A two-dimensional exciton on an ionized donor in a cavity of radius 2.5: a lower bound from the local energy, built term by term

Particles 1 and 2 move in the xy plane with masses 1 and 5 and charges −1 and 1, around a fixed particle 3 of charge 1. The distances of 1 and 2 from 3 are a and b, and from each other u. Throughout, ∇² stands for Σ∇ᵢ²/mᵢ and ∇f·∇g for Σ∇ᵢf·∇ᵢg/mᵢ, summed over the moving particles. A hard wall confines them to a ≤ 2.5 and b ≤ 2.5. E is the ground-state energy. In units with ħ = 1, in which the Coulomb energy of unit charges at unit distance is 1,
  H = −∇²/2 + V, with V = −1/a + 1/b − 1/u.
A large variational calculation gives E ≈ −2.243 (computed). The task is to prove a lower bound without a basis set.

The configurations are |a − b| ≤ u ≤ a + b, with a ≤ 2.5 and b ≤ 2.5. The cosines of the triangle's angles at 1, 2 and 3 are c₁ = (a² + u² − b²)/(2au), c₂ = (b² + u² − a²)/(2bu) and c = (a² + b² − u²)/(2ab). The lowest state is unique and has no nodes, so it is a function of a, b and u. With Δ = ∇²,
  |∇a|² = 1, |∇b|² = 1/5, |∇u|² = 6/5, ∇a·∇b = 0, ∇a·∇u = c₁, ∇b·∇u = c₂/5, Δa = 1/a, Δb = 1/(5b), Δu = 6/(5u).

The local energy of φ = exp(−S) is
  W = Hφ/φ = V + ΔS/2 − |∇S|²/2.
For any state ψ of this form, integration by parts gives ⟨ψ|H − W|ψ⟩ = ∫|∇ψ − ψ∇φ/φ|²/2 ≥ 0, so E ≥ inf W (Barta's inequality). Here S must be finite inside the region. It may have cusps, but no kink across a surface, which would add a delta function to W. W is concave in the coefficients of S, so optimizing them is a convex problem with one constraint for each configuration, and only a few constraints are active. Adding a multiple of f to S changes W at the rate Δf/2 − ∇S·∇f. It can raise the best bound by at most its coefficient times the sum of these rates, weighted by the active constraints' Lagrange multipliers. Limits are for ε → 0⁺. Where W diverges, the constraint is that its leading coefficient is not negative, and the rates are those of that coefficient. The rates use the printed coefficients. Multipliers and optimized values are only computed. The multipliers add up to 1, apart from those where W diverges, and negligible ones are left out. “Proved” means that W ≥ the bound, with its denominators cleared, was verified rigorously for all configurations by Bernstein subdivision. Proved bounds are rounded down, and the gaps and their percentages come from the bounds and E as printed.

Start with S = αa + βb + γu + δ ln(6.25 − a²) + η ln(6.25 − b²), for which
  W = (α − 2)/(2a) + (β + 10)/(10b) + (3γ − 5)/(5u) − 3γ²/5 − 2δ/(6.25 − a²) − 2δa²/(6.25 − a²)² − 2η/(5(6.25 − b²)) − 2ηb²/(5(6.25 − b²)²) − (α − 2δa/(6.25 − a²))²/2 − (β − 2ηb/(6.25 − b²))²/10 − γc₁(α − 2δa/(6.25 − a²)) − γc₂(β − 2ηb/(6.25 − b²))/5.
With η = −0.7, δ = 0, γ = 1.67, β = −0.8 and α = 2, E ≥ −6.4 is proved, which leaves a gap of 4.2 to the computed E.
At the optimum, the active constraints are:
  (1) a = 2.23, b = 2.12, u = 4.35 (in line on opposite sides of 3): multiplier 0.49
  (2) a = 2.09, b = 1.46, u = 0.63 (in line on the same side of 3): multiplier 0.39
  (3) a = 2.42, b = 1.46, u = 1.16 (20° apart as seen from 3): multiplier 0.12
  (4) a = ε, b = 2 + ε, u = 2 (particle 1 at 3, in line on the same side of 3): εW → α/2 − 1, multiplier 6.9
  (5) a = 2, b = 2, u = ε (particles 1 and 2 together): εW → 3γ/5 − 1, multiplier 6
Constraint (1) lies on a = b + ℓ, u = 2b + ℓ for some ℓ, where
  W = (β + 10)/(10b) − 8η/(5(25 − 4b²)) − 32ηb²/(5(25 − 4b²)²) + (3γ − 5)/(5(2b + ℓ)) − 8δ/((5 + 2b + 2ℓ)(5 − 2b − 2ℓ)) − 32δ(b + ℓ)²/((5 + 2b + 2ℓ)²(5 − 2b − 2ℓ)²) + (α − 2)/(2(b + ℓ)) − (α + γ − 8δ(b + ℓ)/((5 + 2b + 2ℓ)(5 − 2b − 2ℓ)))²/2 − (β + γ − 8ηb/(25 − 4b²))²/10.

Each new term comes from a scan of simple ones, with constants sized from the variational wave function. Every candidate in turn is added, with all the coefficients roughly optimized, and one is picked by how much of the gap it closes, with a penalty for a long Δf. The other candidates shown are sampled afterwards, favouring those that gain, but leaving out any that beat it or nearly tie. Pairs of the candidates shown are tried too, though some may be skipped. A pair is kept only if it looks clearly better than those tried that include the term picked and have no tiny coefficient. The search also tries dropping a term that it added earlier, or changing any constant in it. These tries are reported only when they are adopted.

Round 1. About 180 candidates are tried for a term ζf, including these:
  f = u/(0.5 + a + b), Δf = 6/(5u(0.5 + a + b)) − 2(5c₁ + c₂)/(5(0.5 + a + b)²) − u/(a(0.5 + a + b)²) − u/(5b(0.5 + a + b)²) + 12u/(5(0.5 + a + b)³).
  f = ln(3 + u²), Δf = 72/(5(3 + u²)²).
  f = u²/(5 + a + b + u), Δf = 24/(5(5 + a + b + u)) − u²/(a(5 + a + b + u)²) − u²/(5b(5 + a + b + u)²) − 2u(15 + 10c₁ + 2c₂)/(5(5 + a + b + u)²) + 4u²(6 + 5c₁ + c₂)/(5(5 + a + b + u)³).
  f = ln(2 + a² + b² + u²), Δf = 12(8 + a² + 5b²)/(5(2 + a² + b² + u²)²).
  f = (b − u)²/(0.5 + a)², Δf = 2(b − u)/(5b(0.5 + a)²) − 12(b − u)/(5u(0.5 + a)²) + 2(7 − 2c₂)/(5(0.5 + a)²) − 2(b − u)²/(a(0.5 + a)³) + 8c₁(b − u)/(0.5 + a)³ + 6(b − u)²/(0.5 + a)⁴.
  f = (b − u)²/(2 + a)², Δf = 2(b − u)/(5b(2 + a)²) − 12(b − u)/(5u(2 + a)²) + 2(7 − 2c₂)/(5(2 + a)²) − 2(b − u)²/(a(2 + a)³) + 8c₁(b − u)/(2 + a)³ + 6(b − u)²/(2 + a)⁴.
With all the coefficients optimized again:
  f | rates at (1), (2), (3), (4), (5) | weighted sum | best ζ | bound
  u/(0.5 + a + b) | −0.12, −0.69, −0.61, −0.16, 0.13 | −0.73 | no gain (meaning under about 1% of what is left to gain)
  ln(3 + u²) | −1.6, −0.88, −1.7, 0, 0 | −1.3 | −0.49 | −6.3
  u²/(5 + a + b + u) | −1.8, −0.30, −0.61, −0.025, 0 | −1.2 | −1.0 | −6.1
  ln(2 + a² + b² + u²) | −1.8, −1.8, −2.0, 0, 0 | −1.8 | −2.4 | −4.6
  (b − u)²/(0.5 + a)² | −0.49, 1.7, 0.53, 0, −0.38 | −1.8 | no gain
  (b − u)²/(2 + a)² | −0.45, 0.59, 0.22, 0, −0.15 | −0.86 | no gain
Keep ln(2 + a² + b² + u²), so that S = αa + βb + γu + δ ln(6.25 − a²) + η ln(6.25 − b²) + ζ ln(2 + a² + b² + u²).
With ζ = −2.4, η = −0.1, δ = 0, γ = 1.8, β = 1.5 and α = 2.2, E ≥ −4.7 is proved, which leaves a gap of 2.5.
At the optimum, the active constraints are:
  (1) a = 0.08, b = 0.36, u = 0.44 (in line on opposite sides of 3): multiplier 0.4
  (2) a = 0.493, b = 0.415, u = 0.078 (in line on the same side of 3): multiplier 0.35
  (3) a = 2.313, b = 2.285, u = 4.598 (in line on opposite sides of 3): multiplier 0.25

Round 2. About 180 candidates are tried for a term κf, including these:
  f = (u − a)²/(3 + b), Δf = −2(u − a)/(a(3 + b)) + 12(u − a)/(5u(3 + b)) + 2(11 − 10c₁)/(5(3 + b)) − (u − a)²/(5b(3 + b)²) − 4c₂(u − a)/(5(3 + b)²) + 2(u − a)²/(5(3 + b)³).
  f = (b − u)²/(2 + a), Δf = 2(b − u)/(5b(2 + a)) − 12(b − u)/(5u(2 + a)) + 2(7 − 2c₂)/(5(2 + a)) − (b − u)²/(a(2 + a)²) + 4c₁(b − u)/(2 + a)² + 2(b − u)²/(2 + a)³.
  f = b²u², Δf = 24b²/5 + 4u²/5 + 8buc₂/5.
  f = u², Δf = 24/5.
  f = (u − a)²/(3 + b)², Δf = −2(u − a)/(a(3 + b)²) + 12(u − a)/(5u(3 + b)²) + 2(11 − 10c₁)/(5(3 + b)²) − 2(u − a)²/(5b(3 + b)³) − 8c₂(u − a)/(5(3 + b)³) + 6(u − a)²/(5(3 + b)⁴).
With all the coefficients optimized again:
  f | rates at (1), (2), (3) | weighted sum | best κ | bound
  (u − a)²/(3 + b) | −1.1, −1.5, −0.44 | −1.1 | −1.1 | −3.72
  (b − u)²/(2 + a) | 0.30, −0.26, −2.3 | −0.55 | −0.18 | −4.53
  b²u² | 0.097, 0.31, −200 | −50 | −0.016 | −4.38
  u² | −0.47, 1.9, −30 | −7.0 | −0.098 | −4.40
  (u − a)²/(3 + b)² | −0.32, −0.46, −0.070 | −0.31 | −3.6 | −3.77
Keep (u − a)²/(3 + b), so that S = αa + βb + γu + δ ln(6.25 − a²) + η ln(6.25 − b²) + ζ ln(2 + a² + b² + u²) + κ(u − a)²/(3 + b).
With κ = −1, ζ = −1.8, η = −0.5, δ = 0, γ = 1.67, β = 0.46 and α = 2, E ≥ −3.77 is proved, which leaves a gap of 1.5.
At the optimum, the active constraints are:
  (1) a = 0.188, b = 0.416, u = 0.425 (80° apart as seen from 3): multiplier 0.45
  (2) a = 2.307, b = 2.122, u = 4.429 (in line on opposite sides of 3): multiplier 0.39
  (3) a = 0.48, b = 0.39, u = 0.14 (14° apart as seen from 3): multiplier 0.16
  (4) a = ε², b = ε + ε², u = ε + 2ε² (both at 3, in line on opposite sides of 3): ε²W → α/2 − 1, multiplier 2
  (5) a = ε, b = ε, u = ε² (both at 3, in the same direction from 3): ε²W → 3γ/5 − 1, multiplier 1.8

Round 3. About 180 candidates are tried for a term νf, including these:
  f = ln(1 + a + b + u), Δf = 1/(a(1 + a + b + u)) + 1/(5b(1 + a + b + u)) + 6/(5u(1 + a + b + u)) − 2(6 + 5c₁ + c₂)/(5(1 + a + b + u)²).
  f = ln(3 + u²).
  f = au/(a + u), Δf = (6a⁴ + 4a³u − 10ab²u + 5au³ + 5u⁴)/(5au(a + u)³).
  f = a²b², Δf = 4a²/5 + 4b².
  f = u².
With all the coefficients optimized again:
  f | rates at (1), (2), (3), (4), (5) | weighted sum | best ν | bound
  ln(1 + a + b + u) | −0.14, −0.65, −0.10, 0.5, 0.6 | 1.7 | 0.66 | −3.09
  ln(3 + u²) | 0.30, −1.3, 0.53, 0, 0 | −0.29 | −0.69 | −3.62
  au/(a + u) | −0.52, −1.5, 0.0043, 0.5, 0.6 | 1.3 | 0.35 | −3.33
  a²b² | 0.22, −58, 0.096, 0, 0 | −23 | −0.074 | −3.42
  u² | 1.1, −27, 1.6, 0, 0 | −9.8 | −0.089 | −3.43
Keep ln(1 + a + b + u), so that S = αa + βb + γu + δ ln(6.25 − a²) + η ln(6.25 − b²) + ζ ln(2 + a² + b² + u²) + κ(u − a)²/(3 + b) + ν ln(1 + a + b + u).
With ν = 0.7, κ = −1.6, ζ = −0.1, η = −0.8, δ = −0.1, γ = 0.99, β = −0.1 and α = 1.38, E ≥ −3.14 is proved, which leaves a gap of 0.90.
At the optimum, the active constraints are:
  (1) a = 0.128, b = 0.437, u = 0.565 (in line on opposite sides of 3): multiplier 0.58
  (2) a = 0.288, b = 2.137, u = 1.885 (27° apart as seen from 3): multiplier 0.23
  (3) a = 0.672, b = 0.505, u = 0.167 (in line on the same side of 3): multiplier 0.14
  (4) a = 2, b = 1.3, u = 0.9 (20° apart as seen from 3): multiplier 0.05
  (5) a = 0.06, b = 0.06, u = ε (particles 1 and 2 together): εW → 3γ/5 − 2κ/85 + 15ν/28 − 1, multiplier 1.4

Round 4. The term ln(2 + a² + b² + u²) now adds little, as the others alone can reach −3.10.
Drop it, so that S = αa + βb + γu + δ ln(6.25 − a²) + η ln(6.25 − b²) + κ(u − a)²/(3 + b) + ν ln(1 + a + b + u).
With ν = 0.7, κ = −1.65, η = −0.8, δ = −0.08, γ = 0.98, β = −0.3 and α = 1.33, E ≥ −3.12 is proved, which leaves a gap of 0.88.
At the optimum, the active constraints are:
  (1) a = 0.131, b = 0.449, u = 0.58 (in line on opposite sides of 3): multiplier 0.6095
  (2) a = 0.27, b = 2.15, u = 1.88 (in line on the same side of 3): multiplier 0.21
  (3) a = 0.73, b = 0.54, u = 0.19 (in line on the same side of 3): multiplier 0.13
  (4) a = 2, b = 1.3, u = 0.9 (20° apart as seen from 3): multiplier 0.05
  (5) a = 2.1, b = 2.4, u = 0.3 (in line on the same side of 3): multiplier 0.0005
  (6) a = 0.08, b = 0.08, u = ε (particles 1 and 2 together): εW → 3γ/5 − 12κ/385 + 15ν/29 − 1, multiplier 1.5

Round 5. About 170 candidates are tried for a term ζf, including these:
  f = ln(1 + b²), Δf = 4/(5(1 + b²)²).
  f = 1/(0.5 + b + u), Δf = −1/(5b(0.5 + b + u)²) − 6/(5u(0.5 + b + u)²) + 2(7 + 2c₂)/(5(0.5 + b + u)³).
  f = a²/(5 + b + u), Δf = 4/(5 + b + u) − a²/(5b(5 + b + u)²) − 6a²/(5u(5 + b + u)²) − 4ac₁/(5 + b + u)² + 2a²(7 + 2c₂)/(5(5 + b + u)³).
  f = au, Δf = 6a/(5u) + u/a + 2c₁.
  f = ln(0.3 + u²), Δf = 144/(3 + 10u²)².
  f = au/(a + b + u), Δf = (a⁴ + 6a³b − 2a³u + 10a²b² − 10ab²u − 5b⁴ + 10b²u² + 5bu³)/(5abu(a + b + u)²).
  f = b²/(0.3 + b), Δf = 4/(5(0.3 + b)) − b/(0.3 + b)² + 2b²/(5(0.3 + b)³).
With all the coefficients optimized again:
  f | rates at (1), (2), (3), (4), (5), (6) | weighted sum | best ζ | bound
  ln(1 + b²) | 0.12, −0.32, 0.51, 0.22, −1.4, 0 | 0.083 | 3.1 | −2.98
  1/(0.5 + b + u) | 1.4, −0.074, 0.24, 0.34, 0.41, −1.8 | −1.8 | −0.028 | −3.06
  a²/(5 + b + u) | 0.20, 0.082, −0.44, −0.99, 1.5, −0.00015 | 0.033 | no gain
  au | 1.2, −1.4, 0.53, −5.7, −3.9, 0.048 | 0.29 | no gain
  ln(0.3 + u²) | −4.0, 2.0, 2.7, −4.2, −0.92, 0 | −1.9 | −0.026 | −3.07
  au/(a + b + u) | 0.26, −0.37, −0.20, −1.1, −0.81, 0.3 | 0.45 | 0.77 | −2.82
  b²/(0.3 + b) | 0.054, −0.38, 0.47, 0.24, −1.9, 0 | 0.025 | 6.5 | −3.02
Keep au/(a + b + u), so that S = αa + βb + γu + δ ln(6.25 − a²) + η ln(6.25 − b²) + κ(u − a)²/(3 + b) + ν ln(1 + a + b + u) + ζau/(a + b + u).
With ζ = 0.8, ν = 0.6, κ = −1.2, η = −0.8, δ = −0.1, γ = 0.72, β = −0.02 and α = 1.1, E ≥ −2.84 is proved, which leaves a gap of 0.60.
At the optimum, the active constraints are:
  (1) a = 0.19, b = 0.59, u = 0.67 (107° apart as seen from 3): multiplier 0.716
  (2) a = 0.666, b = 0.545, u = 0.156 (9° apart as seen from 3): multiplier 0.12
  (3) a = 0.184, b = 0.232, u = 0.048 (in line on the same side of 3): multiplier 0.06
  (4) a = 2.1, b = 1.3, u = 0.8 (in line on the same side of 3): multiplier 0.06
  (5) a = 0.26, b = 2.13, u = 1.87 (in line on the same side of 3): multiplier 0.04
  (6) a = 2.05, b = 2.4, u = 0.35 (in line on the same side of 3): multiplier 0.004

Round 6. About 170 candidates are tried for a term τf, including these:
  f = ln(0.3 + u²).
  f = abu, Δf = 6ab/(5u) + au/(5b) + bu/a + 2ac₂/5 + 2bc₁.
  f = (a − b)/(0.5 + a + b), Δf = 1/(a(0.5 + a + b)) − 1/(5b(0.5 + a + b)) − (a − b)/(a(0.5 + a + b)²) − (a − b)/(5b(0.5 + a + b)²) − 8/(5(0.5 + a + b)²) + 12(a − b)/(5(0.5 + a + b)³).
  f = ln(1 + b²).
With all the coefficients optimized again:
  f | rates at (1), (2), (3), (4), (5), (6) | weighted sum | best τ | bound
  ln(0.3 + u²) | −2.3, 4.1, 7.7, −4.2, 1.8, −1.3 | −0.88 | −0.019 | −2.81
  abu | 0.33, 0.61, 0.35, −7.1, −2.2, −9.4 | −0.22 | −0.065 | −2.82
  (a − b)/(0.5 + a + b) | −0.43, −1.4, 2.1, −0.64, −0.29, 0.64 | −0.40 | −0.076 | −2.81
  ln(1 + b²) | 0.039, 0.38, 0.19, 0.31, −0.34, −1.4 | 0.084 | 2.6 | −2.73
Keep ln(1 + b²), so that S = αa + βb + γu + δ ln(6.25 − a²) + η ln(6.25 − b²) + κ(u − a)²/(3 + b) + ν ln(1 + a + b + u) + ζau/(a + b + u) + τ ln(1 + b²).
With τ = 3, ζ = 1, ν = 0.8, κ = −1, η = −0.9, δ = −0.2, γ = 0.59, β = −2.78 and α = 0.92, E ≥ −2.76 is proved, which leaves a gap of 0.52.
At the optimum, the active constraints are:
  (1) a = 0.21, b = 0.854, u = 0.882 (91° apart as seen from 3): multiplier 0.7892
  (2) a = 0.5, b = 0.4, u = 0.1 (in line on the same side of 3): multiplier 0.13
  (3) a = 2.1, b = 1.4, u = 0.7 (in line on the same side of 3): multiplier 0.05
  (4) a = 0.07, b = 0.14, u = 0.07 (in line on the same side of 3): multiplier 0.02
  (5) a = 0.2, b = 1.9, u = 1.7 (in line on the same side of 3): multiplier 0.01
  (6) a = 2.05, b = 2.45, u = 0.4 (in line on the same side of 3): multiplier 0.0008

Round 7. About 170 candidates are tried for a term ξf, including these:
  f = ab/(a + b), Δf = (a − b)(a³ − 5b³)/(5ab(a + b)³).
  f = au/(a + u).
  f = ln(0.2 + a²), Δf = 20/(1 + 5a²)².
  f = u/(0.5 + a + b).
  f = ln(5 + b² + u²), Δf = 4(35 + a² + 5b²)/(5(5 + b² + u²)²).
  f = (u − a)/(0.5 + a + u), Δf = 2(6a − 5u + 36a² − 2au − 30u² + 8a³ − 8a²u + 40ab² − 40b²u)/(5au(1 + 2a + 2u)³).
  f = (u − a)/(1 + a + u), Δf = −1/(a(1 + a + u)) + 6/(5u(1 + a + u)) − (u − a)/(a(1 + a + u)²) − 6(u − a)/(5u(1 + a + u)²) − 2/(5(1 + a + u)²) + 2(11 + 10c₁)(u − a)/(5(1 + a + u)³).
With all the coefficients optimized again:
  f | rates at (1), (2), (3), (4), (5), (6) | weighted sum | best ξ | bound
  ab/(a + b) | −0.44, −0.46, −0.38, 0.88, 0.048, −0.54 | −0.41 | −0.27 | −2.65
  au/(a + u) | −0.41, 0.90, −1.5, −3.6, −0.074, −2.6 | −0.36 | −0.49 | −2.60
  ln(0.2 + a²) | 3.1, −4.3, −2.5, 9.3, 3.7, 0.78 | 2.0 | 0.060 | −2.65
  u/(0.5 + a + b) | −0.36, 1.7, −0.47, 13, 0.94, −0.55 | 0.18 | 0.23 | −2.70
  ln(5 + b² + u²) | −0.058, 0.47, −0.13, 0.56, 0.57, −1.8 | 0.024 | 0.43 | −2.72
  (u − a)/(0.5 + a + u) | −0.11, 3.1, −0.65, 2.8, −0.059, −1.8 | 0.34 | 0.047 | −2.72
  (u − a)/(1 + a + u) | −0.23, 2.5, −0.46, 1.7, 0.046, −1.5 | 0.15 | 0.10 | −2.72
Keep au/(a + u), so that S = αa + βb + γu + δ ln(6.25 − a²) + η ln(6.25 − b²) + κ(u − a)²/(3 + b) + ν ln(1 + a + b + u) + ζau/(a + b + u) + τ ln(1 + b²) + ξau/(a + u).
With ξ = −0.5, τ = 3, ζ = 2, ν = 0.83, κ = −0.9, η = −0.97, δ = −0.07, γ = 0.5, β = −2.99 and α = 0.87, E ≥ −2.62 is proved, which leaves a gap of 0.38.

In all, S = 0.87a − 2.99b + 0.5u − 0.07 ln(6.25 − a²) − 0.97 ln(6.25 − b²) − 0.9(u − a)²/(3 + b) + 0.83 ln(1 + a + b + u) + 2au/(a + b + u) + 3 ln(1 + b²) − 0.5au/(a + u)
gives E ≥ −2.62. The gap is 9.1% of the first one. Optimized, all the terms give −2.60, and leaving out one that was added earlier would give:
  without (u − a)²/(3 + b): −3.10
  without ln(1 + a + b + u): −3.88
  without au/(a + b + u): −2.93
  without ln(1 + b²): −2.72